At which order in the interaction does each density-matrix bound fail? Tricarbon monoxide (CCCO) with C1–C2 at 2.6 Å, (6e, 6o)

The model geometry is linear, with these bond lengths in Å: C1–C2 1.28; C2–C3 1.30; C3–O 1.15. From there C1–C2 is set to 2.6 Å, the pieces moving rigidly. H is the Coulomb Hamiltonian of 6 electrons in the 6 active orbitals of a ¹A₁ CASSCF/cc-pVDZ solution, with 10 inner orbitals (7 a₁, 2 b₁, 1 b₂) kept full. The orbitals listed are the canonical Hartree–Fock orbitals of this H. This finite model is defined by its integrals in double precision, and its lower bounds say nothing about the continuum.

Orbitals (C2v labels; main atomic weights):
1 (a₁): C1 2sσ
2 (a₁): σ on C2; C2 2p 45%, C2 2s 43%
3 (b₂): C1 2pπ
4 (b₂): mixed π; C2 2p 77%, O 2p 10%
5 (a₁): C1 2pσ
6 (b₁): C1 2pπ

The determinant Φ with occupations |222000⟩ lies at −187.9949 hartree. E is H's lowest singlet eigenvalue, in millihartree (mEh) from there, and −E will be called the correlation energy. Now let F be Φ's Fock operator and H(λ) = F + λ(H − F), with integrals again in double precision. E(λ) is its lowest singlet eigenvalue minus ⟨Φ|H(λ)|Φ⟩. How do the lower bounds on E(λ)/λ² depend on λ?

Energy bounds are rounded outwards (lower ones down, upper ones up). The gaps and percentages that follow come from the printed numbers.

⟨H⟩ is linear in the one- and two-electron density matrices (the moments), so its minimum under conditions that every state obeys is a lower bound, here certified in interval arithmetic. The minimizing moments are called the optimum. With annihilators a, occupations n = a†a and their total N, ⟨B†B⟩ ≥ 0 for any linear combination B of monomials aa (D), a†a† (Q) or a†a (G). For aaa (T1) or a†aa (T2), the three-electron terms cancel in ⟨B†B + BB†⟩ ≥ 0. The moments are spin-invariant, and obey the sum rules ⟨X(N − 6)⟩ = ⟨XS_z⟩ = 0 for X = 1 or a†a.

The orbital energies are −667, −472, −290, −15, 168, 210 mEh. As λ → 0, E/λ² tends to the MP2 energy. In it, moving electrons i,j → a,b gives −c(x² + y² − xy)/Δ, with the repulsion integrals x = (i,a|j,b) and y = (i,b|j,a), the rise Δ in orbital energies, and c = 1, 2 or 4 orderings of the indices. The largest terms are:
1,1 → 6,6: (1,6|1,6) = 118, so −118²/1754 = −7.9
1,1 → 5,5: (1,5|1,5) = 105, so −105²/1670 = −6.6
2,2 → 4,4: (2,4|2,4) = 47, so −47²/914 = −2.4
2,3 → 4,5: (2,4|3,5) = 0 and (2,5|3,4) = 19, so −4×(0² + 19² − 0×19)/915 = −1.6
1,2 → 6,6: (1,6|2,6) = −34, so −2×34²/1559 = −1.5
2,2 → 5,5: (2,5|2,5) = 37, so −37²/1280 = −1.1
3,3 → 6,6: (3,6|3,6) = 31, so −31²/1000 = −1.0
From unrounded integrals, all terms add up to −24.41 (uncertified).

Bounds on E/λ², from above by the numerically exact full-CI state Ψ, with each gap as a share of that correlation energy. Pauli caps each spin orbital at one electron, and – was not solved. At λ = 2, the lowest state is no longer one that resembles Φ.
λ | weight of Φ | upper | D+Pauli | DQ | DG | DQG | DQG+T1 | DQG+T1+T2
1/32 | 0.99998 | −24.7818 | −34096 (137485%) | −62.4 (152%) | −29.61 (19%) | −25.934 (4.6%) | −24.9148 (0.54%) | –
1/16 | 0.99992 | −25.1680 | −17288 (68590%) | −62.8 (150%) | −30.25 (20%) | −26.348 (4.7%) | −25.2932 (0.50%) | –
1/8 | 0.9997 | −25.9905 | −8875 (34047%) | −63.8 (145%) | −31.64 (22%) | −27.245 (4.8%) | −26.1085 (0.45%) | −25.9908 (0.0012%)
1/4 | 0.9985 | −27.8694 | −4763 (16990%) | −67.2 (141%) | −35.09 (26%) | −29.433 (5.6%) | −28.0154 (0.52%) | −27.8710 (0.0057%)
1/2 | 0.9907 | −33.0359 | −3190 (9556%) | −101.5 (207%) | −46.33 (40%) | −36.10 (9.3%) | −33.702 (2.0%) | −33.0522 (0.049%)
1 | 0.056 | −149.939 | −1947 (1199%) | −818 (446%) | −203.9 (36%) | −164.36 (9.6%) | −155.42 (3.7%) | −151.092 (0.77%)
2 | 0.000 | −421.868 | −1285 (205%) | −857 (103%) | −459.9 (9.0%) | −435.01 (3.1%) | −424.29 (0.57%) | −422.192 (0.077%)
−1/2 | 0.9964 | −20.1491 | −3372 (16635%) | −70.7 (251%) | −24.43 (21%) | −21.244 (5.4%) | −20.634 (2.4%) | −20.1625 (0.067%)
−1 | 0.959 | −19.5871 | −2220 (11234%) | −300 (1432%) | −28.94 (48%) | −24.05 (23%) | −21.64 (10%) | −19.7045 (0.60%)
seconds at λ = 1 | – | – | 0.02 | 0.04 | 0.05 | 0.07 | 0.1 | 0.4

If a gap in E goes as λᵖ, then doubling λ multiplies the gap in E/λ² by 2ᵖ⁻².
conditions | λ | p
D+Pauli | 1/32 to 1/16 | 2 + log₂(17262.832/34071.2182) = 1.0
DQ | 1/32 to 1/16 | 2 + log₂(37.632/37.6182) = 2.0
DG | 1/32 to 1/16 | 2 + log₂(5.082/4.8282) = 2.1
DQG | 1/32 to 1/16 | 2 + log₂(1.180/1.1522) = 2.0
DQG+T1 | 1/32 to 1/16 | 2 + log₂(0.1252/0.1330) = 1.9
DQG+T1+T2 | 1/4 to 1/2 | 2 + log₂(0.0163/0.0016) = 5.3
To judge by these couplings: D+Pauli fails already at first order; DQ, DG, DQG and DQG+T1 get the second-order (MP2) term wrong; DQG+T1+T2 has an error that falls much faster than λ².

An eigenvalue is the least value of a condition's mean square over B with coefficients of norm 1. These are uncertified, like the moments below (– if above −10⁻⁵).
λ | 1/8 | 1/4 | 1/2 | 1 | 2 | −1/2 | −1
G at the DQ optimum | −0.0025 | −0.012 | −0.19 | −1.7 | −1.7 | −0.030 | −2.0
T1 at the DQG optimum | −0.00005 | −0.00027 | −0.0023 | −0.051 | −0.099 | −0.00041 | −0.0055
T2 at the DQG optimum | −0.00007 | −0.00036 | −0.0029 | −0.062 | −0.14 | −0.00057 | −0.0067

At λ = 1/4, the DQ optimum violates G, for example on orbital 6 [C1 2pπ]. For B = a†₆↑a₆↓, B†B = (1−n₆↑)n₆↓ = n₆↓ − n₆↑n₆↓ has the rounded mean 0.0000 in Ψ, but −0.0013 in that optimum.

At λ = 1/4, the DQG optimum violates T1, for example on orbitals 3 [C1 2pπ], 4 [mixed π] and 6 [C1 2pπ]. For B = a₆↓a₄↑a₃↑ (braces are anticommutators), {B†, B} = n₃↑n₄↑n₆↓ + (1−n₃↑)(1−n₄↑)(1−n₆↓) = 1 − n₃↑ − n₄↑ − n₆↓ + n₃↑n₄↑ + n₃↑n₆↓ + n₄↑n₆↓ has the mean 0.00008 in Ψ, but −0.00008 in that optimum.

At λ = 1/4, the DQG optimum violates T2, for example on orbitals 1 [C1 2sσ], 2 [σ on C2], 3 [C1 2pπ], 4 [mixed π] and 5 [C1 2pσ]. Take B₁ = a†₂↓a₃↓a₁↑ and B₂ = a†₄↑a₅↑a₁↑.
rounded mean of | Ψ | DQG
{B₁†, B₁} = n₁↑(1−n₂↓)n₃↓ + (1−n₁↑)n₂↓(1−n₃↓) = n₂↓ − n₁↑n₂↓ + n₁↑n₃↓ − n₂↓n₃↓ | 0.00035 | 0.00024
{B₂†, B₂} = n₁↑(1−n₄↑)n₅↑ + (1−n₁↑)n₄↑(1−n₅↑) | 0.00021 | −0.00002
{B₁†, B₂} = [n₁↑ + (1−n₁↑)]a†₃↓a†₄↑a₅↑a₂↓ = a†₃↓a†₄↑a₅↑a₂↓ | −0.00017 | −0.00019
The last column's −0.00002 for B₂ is already impossible, and the cross term makes it worse. For B = B₁ + B₂, ⟨B†B + BB†⟩ = 0.00024 − 0.00002 − 2×0.00019 = −0.00016, against 0.00022 in Ψ.

At λ = 2, the DQ optimum violates G, for example on orbitals 4 [mixed π] and 6 [C1 2pπ]. For B = a†₆↑a₄↓, B†B = n₄↓(1−n₆↑) = n₄↓ − n₄↓n₆↑ has the mean 0.081 in Ψ, but −0.511 in that optimum.

At λ = −1, the DG optimum violates Q, for example on orbitals 2 [σ on C2], 3 [C1 2pπ] and 4 [mixed π]. Take B₁ = a†₄↑a†₄↓, B₂ = a†₃↑a†₃↓ and B₃ = a†₂↑a†₂↓.
rounded mean of | Ψ | DG
B₁†B₁ = (1−n₄↑)(1−n₄↓) = 1 − n₄↑ − n₄↓ + n₄↑n₄↓ | 0.965 | 0.935
B₂†B₂ = (1−n₃↑)(1−n₃↓) = 1 − n₃↑ − n₃↓ + n₃↑n₃↓ | 0.028 | 0.049
B₃†B₃ = (1−n₂↑)(1−n₂↓) = 1 − n₂↑ − n₂↓ + n₂↑n₂↓ | 0.002 | 0.015
B₁†B₂ = a₄↓a₄↑a†₃↑a†₃↓ = a†₃↑a†₃↓a₄↓a₄↑ | 0.160 | 0.208
B₁†B₃ = a₄↓a₄↑a†₂↑a†₂↓ = a†₂↑a†₂↓a₄↓a₄↑ | 0.031 | 0.031
B₂†B₃ = a₃↓a₃↑a†₂↑a†₂↓ = a†₂↑a†₂↓a₃↓a₃↑ | 0.006 | −0.015
For B = B₁ − 3B₂ − 2B₃, the last column gives ⟨B†B⟩ = 0.935 + 9×0.049 + 4×0.015 − 6×0.208 − 4×0.031 − 12×0.015 = −0.116, against 0.213 in Ψ.

The DQ gap is 12 times the DG gap with repulsion (λ = 1), and 30 times it with attraction (λ = −1).